The C–Si π bond order in HCSi⁻ from energy bounds alone

HCSi⁻ is linear, in the order H–C–Si along z. It has C–H = 1.09 Å and C–Si = 1.65 Å. Ĥ is the Coulomb Hamiltonian of 10 electrons (12 more are frozen) in 9 orbitals: 5σ² 6σ² 7σ² 2π⁴ of Hartree–Fock (RHF) in aug-cc-pVDZ, and the 4 virtual combinations closest to the STO-3G space. Its rounded integrals define a finite-basis problem, not the continuum one. Energies are in mEh, with totals counted from E(RHF) = −327.290 Eh. The Fock levels are 5σ −641 (59% on C), 6σ −412 (46% on C), 7σ −168 (84% on Si), 2π −90 (61% on C), 3π 466 (61% on Si), 8σ 708 (38% on C) and 9σ 1017 (45% on C). Percentages are uncertified weights of orbitals on atoms and, below, of vectors in excitations i → a of the RHF determinant (only the largest are listed).

ψ is the lowest of 1436 ¹A₁ states (in C₂v), and A is the C–Si π bond order, ½(u†v + v†u) summed over spin, for their atomic p_x orbitals u and v. Operators are projected on these states. Atomic orbitals are the valence STO-3G functions, projected on the active orbitals and Löwdin-orthogonalized. Enclose ⟨A⟩ in ψ from the concavity of the lowest energy of Ĥ + λA, using a sharp floor under the second level and these trial states, found anew at each λ in fixed orbitals: Ritz vectors in the Hartree–Fock determinant's Krylov spaces. Bounds are rounded outwards. Widths are taken from the printed bounds; other table entries, intermediate steps and diagnostics use unrounded values.

As exceptions, the worked example's bounds on ⟨A⟩, its δ, each λ* and ratios quoted in the text come from the printed numbers. The Ritz bound U is rounded up, and Temple's L down.

The RHF value is 0.977. A's spectrum lies between A₋ = −1 and A₊ = 1. With ψ as a trial state, the lowest ¹A₁ level of Ĥ + λ(A − 0.98) obeys E₀(λ) ≤ E₀(0) + λ(⟨A⟩ − 0.98). So ⟨A⟩ is enclosed by a Ritz bound U ≥ E₀(0) and Temple's L = E − σ²/(β − E) ≤ E₀(±λ), where E and σ are a trial state's mean energy and spread. β is the second level (at λ = 0, 95% 2π → 3π) rounded down, and is proved by an untimed Cholesky factorization after lifting the lowest state. λ is in mEh.

Krylov 6 (6 functions) has U = −98.92. At λ = 50, L = −101.948 − 21.123²/(153 + 101.948) ≈ −103.70, so ⟨A⟩ ≥ 0.98 + (−103.70 + 98.92)/50 ≈ 0.884. At λ = −100, L = −94.578 − 17.351²/(221 + 94.578) ≈ −95.54, so ⟨A⟩ ≤ 0.98 + (−98.92 + 95.54)/100 ≈ 0.947.
λ | E | σ | β | L | ⟨A⟩
−500 | −88.45 | 19.1 | 257 | −89.51 | ≤ 0.962
−200 | −91.80 | 18.3 | 238 | −92.82 | ≤ 0.950
−100 | −94.58 | 17.4 | 221 | −95.54 | ≤ 0.947
−50 | −96.51 | 17.4 | 205 | −97.51 | ≤ 0.952
−20 | −97.89 | 17.8 | 193 | −98.99 | ≤ 0.984
0 | −98.92 | 18.4 | 183 | −100.13 | –
10 | −99.47 | 18.8 | 178 | −100.75 | ≥ 0.797
20 | −100.05 | 19.3 | 172 | −101.42 | ≥ 0.855
50 | −101.95 | 21.1 | 153 | −103.70 | ≥ 0.884
100 | −105.79 | 26.1 | 115 | −108.89 | ≥ 0.880
200 | −117.28 | 46.1 | 10 | −133.96 | ≥ 0.804

Summed over excited states, the uncertified curvature −E₀″(0) is χ = 2×0.0822²/283 (95% 2π → 3π) + 2×0.0885²/489 (92% 2π² → 3π²) + 2×0.136²/615 (84% 2π² → 3π²) + 2×0.0949²/798 (38% 7σ 2π → 3π 8σ) + … ≈ 0.000268. If the uncertainty δ = U − L(0) = 1.21 and χ stayed constant, ±λ would give a width of 2δ/λ + χλ, which is least, 0.051, at λ* = √(2.42/0.000268) ≈ 95. Of the actual 0.063, rounding aside, about 59% comes from the errors of L, 30% from curvature and the rest from the error of U. Upper bounds E cannot replace L: doing so at λ = ±5 would claim [0.92552, 0.92674], and miss the true 0.92502.

For each trial space, trying round λ in a range set by λ*, the excitation gap and A's spread, and with the width in units of 0.0522, the distance from RHF's 0.9772 to the uncertified true 0.9250:
trial | dimension | ms each | δ | λ* | best λ tried | lower | upper | width
RHF | 1 | <0.1 | 790 | 2400 | 100, −2000 | A₋ | A₊ | 38
Krylov 2 | 2 | 6 | 100 | 860 | 100, −2000 | −0.6 | A₊ | 31
Krylov 4 | 4 | 10 | 9.7 | 270 | 100, −500 | 0.73 | 0.98 | 4.8
Krylov 6 | 6 | 15 | 1.2 | 95 | 50, −100 | 0.884 | 0.947 | 1.2
Krylov 8 | 8 | 20 | 0.18 | 37 | ±50 | 0.912 | 0.934 | 0.42
Krylov 12 | 12 | 32 | 0.0018 | 3.7 | ±5 | 0.9239 | 0.9261 | 0.042
Krylov 16 | 16 | 43 | 3.4×10⁻⁵ | 0.50 | ±0.5 | 0.92488 | 0.92516 | 0.0054

From Krylov 6 to Krylov 16, δ shrinks 35000-fold and the width 220-fold. The RHF value, 0.977247, is first excluded by Krylov 6, and Krylov 16 proves that correlation in this space lowers ⟨A⟩ by 0.05208 to 0.05237. Of the uncertified shift, −0.0522, changes of occupation (chiefly 6σ −0.020, 7σ −0.019, 2π −0.106, 3π +0.116 and 8σ +0.026) supply −0.0543. The other 0.0021 is off-diagonal, A_pq times the density matrix, with its largest term from 2π–3π (2×0.106×0.00999 ≈ 0.0021).

Varying C–Si, with new orbitals but λ kept near its best value above, Krylov 16 gives:
C–Si | RHF value | β − U | δ | λ | lower | upper
1.40 Å | 0.973 | 357 | 7.9×10⁻⁶ | ±0.2 | 0.93633 | 0.93646
1.65 Å | 0.977 | 282 | 3.4×10⁻⁵ | ±0.5 | 0.92488 | 0.92516
1.90 Å | 0.983 | 227 | 7.3×10⁻⁵ | ±0.5 | 0.90932 | 0.90981
2.20 Å | 0.994 | 180 | 0.00040 | ±1 | 0.8863 | 0.8877
2.60 Å | 0.998 | 141 | 0.0032 | ±2 | 0.8474 | 0.8527

So ⟨A⟩ falls at each step from 1.40 Å to 2.60 Å.